An electron on a dipole of charges ±1 at a separation of 2.5 in a magnetic field of 2, m = −1: from a local energy fitted at a few configurations to a proof

An electron moves around two fixed point charges on the z axis: A, of charge 1, at z = −1.25, and B, of charge −1, at z = 1.25. Its distances are a from A, b from B and ρ from the axis. A magnetic field of strength 2 is parallel to z. In the symmetric gauge, and with spin left out, it adds 2²/8 times the squared distance from the axis, and 2/2 times the angular momentum about it. E is the lowest level with angular momentum −1 about the z axis. In atomic units, without the constant Coulomb energy between A and B,
  H = −∇²/2 + V, with V = −1/a + 1/b − 1 + ρ²/2.
A large variational calculation gives E ≈ 0.75218 (computed), and the continuum for this symmetry starts at 1. The task is to prove a lower bound without a basis set.

Use the prolate spheroidal coordinates λ = 2(a + b)/5 and μ = 2(a − b)/5, and let p = λ² − μ², so that λ ≥ 1, −1 ≤ μ ≤ 1 and V = 25(1 − μ²)(λ² − 1)/32 − 1 + 8μ/(5p). The lowest state is unique and has no nodes beyond those that its symmetry forces, so it is χ times a function of λ and μ, where χ = x − iy. As ∇²χ = 0, ∇²(χf) = χΔf, where Δf = ∇²f + 2∇χ·∇f/χ. Then
  |∇λ|² = 16(λ² − 1)/(25p), |∇μ|² = 16(1 − μ²)/(25p), ∇λ·∇μ = 0, Δλ = 64λ/(25p), Δμ = −64μ/(25p).

The local energy of φ = χ exp(−S) is
  W = Hφ/φ = V + ΔS/2 − |∇S|²/2.
For any state ψ of this form, integration by parts gives ⟨ψ|H − W|ψ⟩ = ∫|∇ψ − ψ∇φ/φ|²/2 ≥ 0, so E ≥ inf W (Barta's inequality). Here S must be finite inside the region. It may have cusps, but no kink across a surface, which would add a delta function to W. It is easy to choose the coefficients that maximize the lowest W on a sample of configurations, but that proves nothing, since the optimum tends to push W down wherever it is not sampled. So minimize W numerically to find a counterexample, a simple configuration where W is lower, add it to the sample, and optimize again. The coefficients are rounded one at a time, optimizing the rest again. Rounding can lower W a little. The final bound is a round number just below inf W, and its gap to E comes from the printed numbers. Where W can diverge, the constraint is that its leading coefficient is not negative. Limits are for ε → 0⁺.

Take S = αλ + βμ + γ(1 − μ²)(λ² − 1) + δλμ³ + ημ⁴, for which
  W = 25(1 − μ²)(λ² − 1)/32 − 1 + 32αλ/(25p) + 8(5 − 4β)μ/(25p) + 64γλ²(1 − μ²)/(25p) + 48δλμ(1 − μ²)/(25p) + 96ημ²(1 − μ²)/(25p) + 64γμ²(λ² − 1)/(25p) − 64δλμ³/(25p) − 128ημ⁴/(25p) − 8(α + 2γλ(1 − μ²) + δμ³)²(λ² − 1)/(25p) − 8(1 − μ²)(β − 2γμ(λ² − 1) + 3δλμ² + 4ημ³)²/(25p).
The last three terms of S were picked by scanning about 45 simple ones, with constants sized from the variational wave function. That scan already optimized S over all configurations, and proved E ≥ 0.685 with
  S = 0.23λ + 1.16μ + 0.74(1 − μ²)(λ² − 1) − 0.315λμ³ − 0.16μ⁴.
Here the coefficients are found again from a sample, and the known optimum's gap to E sets how finely to round, and when to stop.

Begin with a sample of typical configurations, drawn at random from the variational wave function and moved to the nearest points of a coarse grid:
  λ = 1.5, μ = −0.5 (1.3 from A): W ≈ −0.6676 + 0.96α + 0.32β + 2.56γ − 0.3δ + 0.2η − (0.4472α + 1.006γ − 0.0559δ)² − (0.3464β + 0.433γ + 0.3897δ − 0.1732η)²
  λ = 2, μ = −1 (on the axis, 1.3 from A): W ≈ −1.533 + 0.8533α + 0.4267β + 2.56γ + 1.707δ − 1.707η − (0.5657α − 0.5657δ)²
  λ = 1.5, μ = −1 (on the axis, 0.63 from A): W ≈ −2.28 + 1.536α + 1.024β + 2.56γ + 3.072δ − 4.096η − (0.5657α − 0.5657δ)²
  λ = 1.5, μ = 0 (in the midplane): W = −8α²/45 − 16αγ/15 − 32β²/225 − 8γ²/5 + 64α/75 + 64γ/25 − 3/128
  λ = 2, μ = −0.5 (1.9 from A): W ≈ 0.5445 + 0.6827α + 0.1707β + 2.56γ − 0.2133δ + 0.1067η − (0.506α + 1.518γ − 0.06325δ)² − (0.253β + 0.7589γ + 0.3795δ − 0.1265η)²
  λ = 4, μ = −1 (on the axis, 3.8 from A): W ≈ −1.107 + 0.3413α + 0.08533β + 2.56γ + 0.6827δ − 0.3413η − (0.5657α − 0.5657δ)²

Round 1. The best coefficients for the sample are about η = −11, δ = −10, γ = 4.1, β = 0 and α = −9.9, and the lowest W in it is then 1.001. That is above the computed E, so W must be lower somewhere else.
A counterexample is λ = 1/ε + 1, μ = 0 (far away, in the midplane), where
  ε²W → 25/32 − 32γ²/25.
With these coefficients that is −21, so W → −∞. Add it to the sample.

Round 2. The best coefficients for the sample are about η = −0.4, δ = −0.44, γ = 0.78, β = 0.84 and α = 0.097, and the lowest W in it is then 0.739.
A counterexample is λ = 101, μ = 0.8 (130 from B), where
  W ≈ 2867.75 + 0.0126741α − 0.000100389β + 2.56γ − 0.00750304δ − 0.00011886η − (0.565675α + 41.1359γ + 0.289626δ)² − (0.00336061β − 54.8452γ + 0.65169δ + 0.00688254η)².
With these coefficients that is −9.8. Add it to the sample.

Round 3. The best coefficients for the sample are about η = −0.39, δ = −0.43, γ = 0.778, β = 0.82 and α = 0.107, and the lowest W in it is then 0.738.
A counterexample is λ = 51, μ = 0.8 (63 from B), where
  W ≈ 730.25 + 0.0251042α − 0.000393792β + 2.56γ − 0.0148617δ − 0.000466249η − (0.565646α + 20.7705γ + 0.289611δ)² − (0.00665594β − 27.6887γ + 0.65175δ + 0.0136314η)².
With these coefficients that is −3.01. Add it to the sample.

Round 4. The best coefficients for the sample are about η = −0.38, δ = −0.42, γ = 0.775, β = 0.81 and α = 0.12, and the lowest W in it is then 0.736.
A counterexample is λ = 21, μ = 0.8 (25 from B), where
  W ≈ 122.753 + 0.061041α − 0.00232537β + 2.56γ − 0.0361363δ − 0.00275324η − (0.565454α + 8.54967γ + 0.289513δ)² − (0.0161742β − 11.3866γ + 0.652143δ + 0.0331247η)².
With these coefficients that is −1.21. Add it to the sample.

Round 5. The best coefficients for the sample are about η = −0.36, δ = −0.4, γ = 0.769, β = 0.81 and α = 0.13, and the lowest W in it is then 0.733.
A counterexample is λ = 11, μ = 0.8 (13 from B), where
  W ≈ 32.7606 + 0.116982α − 0.00850781β + 2.56γ − 0.0692536δ − 0.0100732η − (0.564839α + 4.47352γ + 0.289197δ)² − (0.0309375β − 5.94γ + 0.6534δ + 0.06336η)².
With these coefficients that is −0.076. Add it to the sample.

Round 6. The best coefficients for the sample are about η = −0.32, δ = −0.37, γ = 0.76, β = 0.84 and α = 0.16, and the lowest W in it is then 0.730.
A counterexample is λ = 8, μ = 0.9 (8.9 from B), where
  W ≈ 8.3744 + 0.16205α − 0.018231β + 2.56γ − 0.1947δ − 0.043808η − (0.56483α + 1.7171γ + 0.41176δ)² − (0.031019β − 3.5176γ + 0.60301δ + 0.090451η)².
With these coefficients that is 0.465. Add it to the sample.

Round 7. The best coefficients for the sample are about η = −0.28, δ = −0.34, γ = 0.75, β = 0.88 and α = 0.18, and the lowest W in it is then 0.726.
A counterexample is λ = 1, μ = −0.8 (between A and B, 0.25 from A), where
  W ≈ −4.5556 + 3.5556α + 2.8444β + 2.56γ + 2.1049δ − 3.3678η − (0.56569β + 1.0861δ − 1.1585η)².
With these coefficients that is 0.530. Add it to the sample.

Round 8. The best coefficients for the sample are about η = −0.27, δ = −0.357, γ = 0.752, β = 1.03 and α = 0.15, and the lowest W in it is then 0.724.
A counterexample is λ = 1.4, μ = −0.8 (0.75 from A), where
  W ≈ −1.7 + 1.358α + 0.7758β + 2.56γ + 0.8037δ − 0.9185η − (0.4824α + 0.4863γ − 0.247δ)² − (0.2954β + 0.4538γ + 0.7941δ − 0.605η)².
With these coefficients that is 0.636. Add it to the sample.

Round 9. The best coefficients for the sample are about η = −0.24, δ = −0.39, γ = 0.7555, β = 1.33 and α = 0.095, and the lowest W in it is then 0.713.
A counterexample is λ = 1, μ = 0.3 (between A and B, 0.88 from B), where
  W ≈ −0.4725 + 1.407α − 0.422β + 2.56γ + 0.5δ + 0.3η − (0.5657β + 0.1527δ + 0.06109η)².
With these coefficients that is 0.307. Add it to the sample.

Round 10. The best coefficients for the sample are about η = −0.1, δ = −0.23, γ = 0.712, β = 1.15 and α = 0.26, and the lowest W in it is then 0.702.
A counterexample is λ = 1.7, μ = −0.7 (1.3 from A), where
  W ≈ −0.714 + 0.907α + 0.373β + 2.56γ + 0.136δ − 0.112η − (0.502α + 0.87γ − 0.172δ)² − (0.261β + 0.69γ + 0.652δ − 0.358η)².
With these coefficients that is 0.672. Add it to the sample.

Round 11. The best coefficients for the sample are about η = −0.23, δ = −0.375, γ = 0.75, β = 1.13 and α = 0.215, and the lowest W in it is then 0.693.
A counterexample is λ = 6.28, μ = 0.86 (6.8 from B), where
  W ≈ 6.8554 + 0.20772α − 0.028445β + 2.56γ − 0.19446δ − 0.053261η − (0.56378α + 1.8439γ + 0.3586δ)² − (0.046403β − 3.0679γ + 0.64658δ + 0.11806η)².
With these coefficients that is 0.656. Add it to the sample.

Round 12. The best coefficients for the sample are about η = −0.22, δ = −0.366, γ = 0.749, β = 1.13 and α = 0.216, and the lowest W in it is then 0.693.
A counterexample is λ = 2.6, μ = −1 (on the axis, 2.0 from A), where
  W = −0.32α² + 0.64αδ − 0.32δ² + 26α/45 + 2β/9 + 2.56γ + 52δ/45 − 8η/9 − 23/18.
With these coefficients that is 0.680. Add it to the sample.

Round 13. The best coefficients for the sample are about η = −0.2, δ = −0.35, γ = 0.753, β = 1.13 and α = 0.197, and the lowest W in it is then 0.691.
A counterexample is λ = 1.71, μ = −0.85 (1.1 from A), where
  W ≈ −1.2 + 0.994α + 0.494β + 2.56γ + 0.869δ − 0.864η − (0.529α + 0.502γ − 0.325δ)² − (0.201β + 0.657γ + 0.744δ − 0.493η)².
With these coefficients that is 0.682. Add it to the sample.

Round 14. The best coefficients for the sample are about η = −0.19, δ = −0.33, γ = 0.74, β = 1.15 and α = 0.23, and the lowest W in it is then 0.688.
No configuration is much lower now. With S = 0.23λ + 1.15μ + 0.74(1 − μ²)(λ² − 1) − 0.33λμ³ − 0.19μ⁴, the inequality W ≥ 0.68, with its denominators cleared, was verified rigorously for all configurations by Bernstein subdivision. That proves E ≥ 0.68, which leaves a gap of 0.072 to the computed E. This bound is worse than the 0.685 that the scan had already proved. Without rounding, the lowest W in the sample could reach 0.689 (computed). So no coefficients can give more than about that, and the rest of the gap needs more terms.